Lower bounds from smaller clusters, for a biexciton with hole masses 2 and 1 and electron mass 5 in a plane

Four point charges move in a continuous plane, with H = Σ pᵢ²/2mᵢ + Σᵢ<ⱼ qᵢqⱼ/rᵢⱼ and ħ = 1. Particles 1 to 4 have charges −1, −1, +1, +1 and masses 5, 5, 2, 1. E is the bottom of the spectrum, at zero total momentum, with identical particles symmetric in space. Labels such as 13 name groups of particles. Bound E by splitting H.

Bounds are rounded outwards (lower ones down, upper ones up). Gaps, and percentages of them, come from the printed numbers.

If H is split into pieces, E is at least the sum of their ground energies. An attraction −g/r with kinetic energy νk²/2, where the momentum k is conjugate to the separation, has the ground energy −2g²/ν. An isolated pair has ν = 1/mᵢ + 1/mⱼ:
attracting pairs | g | ν | energy alone
13, 23 | 1 | 0.7 | −20/7
14, 24 | 1 | 1.2 | −5/3

Drop the repulsions (12, 34) and divide each particle's kinetic energy equally among its attractions. Rounded down, the pairs get ν₁₃ = ν₂₃ = 0.35; ν₁₄ = ν₂₄ = 0.6, so E ≥ −2[2 × 1/0.35 + 2 × 1/0.6] ≥ −18.096. Better, particle 1 gives all to 13; 2 gives all to 23; 3 gives 0.5 to 13 and 0.5 to 23; 4 gives 0.5 to 14 and 0.5 to 24. Then ν₁₃ = ν₂₃ = 0.45; ν₁₄ = ν₂₄ = 0.5, and E ≥ −2[2 × 1/0.45 + 2 × 1/0.5] ≥ −16.889.

At zero total momentum p₁ can be eliminated, and any combination Σcₙpₙ with cⱼ − cᵢ = 1 (and c₁ = 0) is conjugate to the separation of i and j. A semidefinite program picks
k₁₃ = 0.514p₂ + p₃ + 0.324p₄, ν₁₃ = 0.541
k₁₄ = 0.277p₂ + 0.175p₃ + p₄, ν₁₄ = 0.737
k₂₃ = −0.514p₂ + 0.486p₃ − 0.19p₄, ν₂₃ = 0.541
k₂₄ = −0.277p₂ − 0.102p₃ + 0.723p₄, ν₂₄ = 0.737
To three decimals, Σνk² is 0.399p₂² + 0.699p₃² + 1.199p₄² + 0.399p₂·p₃ + 0.399p₂·p₄ + 0.4p₃·p₄, and twice the kinetic energy is 0.4p₂² + 0.7p₃² + 1.2p₄² + 0.4p₂·p₃ + 0.4p₂·p₄ + 0.4p₃·p₄. Unrounded, the latter minus the former is positive semidefinite. So E ≥ −2[2 × 1/0.541 + 2 × 1/0.737] ≥ −12.822.

A triple can also keep part of a repulsion. Each takes a positive part of the kinetic form, which fixes its three ν (rounded here, with their shares of the isolated values; the rest of each is spent in triples that lack that pair). Its energy is at least inf (hφ)/φ for its Hamiltonian h and any φ > 0 (Barta). Here log φ is a polynomial of 255 terms in compactified distances, and Bernstein expansions verify the infimum. With optimized shares:
134 (and likewise 234): potential −0.34/r₁₃ − 0.54/r₁₄ + 0.5/r₃₄, with ν₁₃ = 0.2115 (30%), ν₁₄ = 0.4623 (39%), ν₃₄ = 0.1680 (11%). Its pair 14 alone would have −1.262, and the triple is above −1.2843.
123: potential −0.66/r₁₃ − 0.66/r₂₃ + 0.72/r₁₂, with ν₁₃ = 0.4645 (66%), ν₂₃ = 0.4645 (66%), ν₁₂ = 0.0702 (18%). Its pair 13 alone would have −1.876, and the triple is above −2.1943.
124: potential −0.46/r₁₄ − 0.46/r₂₄ + 0.28/r₁₂, with ν₁₄ = 0.5939 (49%), ν₂₄ = 0.5939 (49%), ν₁₂ = 0.0282 (7.1%). Its pair 14 alone would have −0.7126, and the triple is above −1.2091.
So E ≥ −2 × 1.2843 − 2.1943 − 1.2091 ≥ −5.972.

From above, 200 correlated Gaussians give E ≤ −5.055, in ball arithmetic. Relative to that energy:
pieces | E ≥ | gap | seconds
pairs, equal shares | −18.096 | 258% | –
pairs, tuned shares | −16.889 | 234% | –
pairs, mixed momenta | −12.822 | 154% | 0.01
triples | −5.972 | 18% | 130
Thus −5.972 ≤ E ≤ −5.055, from the row for triples. Triples close 88% of the gap that pairs leave.

The rest is uncertified. The triples' own trial energies add up to −5.900, so up to about 7.9% of their gap comes from bounding them, and the rest from the splitting. With the repulsions dropped, the best triples would give about −12.1. In the Gaussian state the repulsion is 2.12 (12) and 1.92 (34), or 52% of the pairs' gap of 7.767. Each triple's mean in that state exceeds its bound. The last column is the loss, relative to |E|, of the best splitting without that triple and its copies.
triple | mean | excess, over all copies | loss without it
134 (×2) | −0.9861 | 0.5964 | 38%
123 | −2.0465 | 0.1478 | 32%
124 | −1.0363 | 0.1728 | 6.6%

The relaxations' optimal ⟨1/r⟩, beside the Gaussian state's:
pairs | coupling | pairs' optimum | triples' optimum | Gaussians
12 | +1 | dropped | 1.9 | 2.12
13, 23 | −1 | 7.39 | 4.3 | 4.29
14, 24 | −1 | 5.43 | 3.2 | 2.79
34 | +1 | dropped | 1.3 | 1.92